Temple and Schur bounds for Ni₂Fe₂ as a butterfly

Sites 1, 2 are Ni²⁺ (s = 1); sites 3, 4 are Fe³⁺ (s = 5/2). H = Σ J Sᵢ·Sⱼ over 5 bonds (model values, cm⁻¹):
J = 40 on 1–3
J = 30 on 1–4, 2–3, 2–4
J = 4 on 1–2
Bound E(S), the lowest energy of total spin S, and find the ground state's spin.

Bounds are rounded outwards (lower ones down, upper ones up), and the squared elements w and the terms of Schur's sum are rounded up. Errors and differences come from the printed numbers.

With S(…) summing spins, H is H₀ = 4 S₁·S₂ + 30 S(1,2)·S(3,4) plus V = 10 S₁·S₃. If S(1,2) and S(3,4) have spins a and b, H₀ has Kambe's levels ε = −13 a(a+1) − 15 b(b+1) + 15 S(S+1) − 8. Also 10 S₁·S₃ ≥ −10×1×(5/2 + 1) = −35.

By Weyl, a sector's nth level is at least its nth ε − 35; ρ is this bound for n = 2. Its first Kambe state has ⟨H⟩ = η ≥ E, where each bond of V adds J × projection factors × the dot product of the groups it joins. V's squared elements w to other states follow from 6j symbols, and only nonzero ones are listed. Temple gives E ≥ η − Σw/(ρ − η) if η < ρ. The Schur complement gives E ≥ L if L < ρ and Σ w/(ε − 35 − L) ≤ η − L.

S = 3, 9 multiplets: (a, b) = (2, 5) at ε = −356, (2, 4) at −206, (1, 4) at −154, (2, 3) at −86, …
  η = −356 + 10×(1/2)×(1/2)×(−12) = −386, and ρ = −241.
  To (2, 4) at −206: w = 10²×11/24 < 45.834
  To (1, 4) at −154: w = 10²×55/72 < 76.389
  Temple: E ≥ −386 − 122.223/145 ≥ −386.843.
  Schur: L = −386.701 works, as 45.834/145.701 + 76.389/197.701 ≤ 0.31458 + 0.38639 = 0.70097 ≤ 0.701.

S = 2, 9 multiplets: (a, b) = (2, 4) at ε = −296, (2, 3) at −176, (1, 3) at −124, (2, 2) at −86, …
  η = −296 + 10×(1/2)×(1/2)×(−10) = −321, and ρ = −211.
  To (2, 3) at −176: w = 10²×5/7 < 71.43
  To (1, 3) at −124: w = 10²×10/7 < 142.9
  Temple: E ≥ −321 − 214.33/110 ≥ −322.949.
  Schur: L = −322.515 works, as 71.43/111.515 + 142.9/163.515 ≤ 0.6406 + 0.874 = 1.5146 ≤ 1.515.

Diagonalization certifies −386.59999 ≤ E(3) ≤ −386.59998. Errors from that upper end, relative to η − E ≈ −386 + 386.59998 = 0.59998, with Schur and Ritz keeping the lowest Kambe states exactly:
  Weyl: ≥ −391 (733%)
  Temple: ≥ −386.843 (41%)
  1 state: ≥ −386.701 (17%), ≤ −386 (100%)
  2 states: ≥ −386.636 (6.0%), ≤ −386.281 (53%)
  3 states: ≥ −386.60035 (0.062%), ≤ −386.5977 (0.38%)
  5 states: ≥ −386.60006 (0.013%), ≤ −386.59932 (0.11%)
Second-order perturbation theory, −386 − 45.834/150 − 76.389/202 ≈ −386.684, is too low by 14% of η − E.

For other spins Weyl gives E(1) ≥ −271 from (2, 3), E(4) ≥ −271 from (2, 5), E(0) ≥ −211 from (2, 2), and no less for the rest. So S = 3 is lowest, by between −322.515 + 386.59998 = 64.08498 and −321 + 386.59999 = 65.59999 cm⁻¹.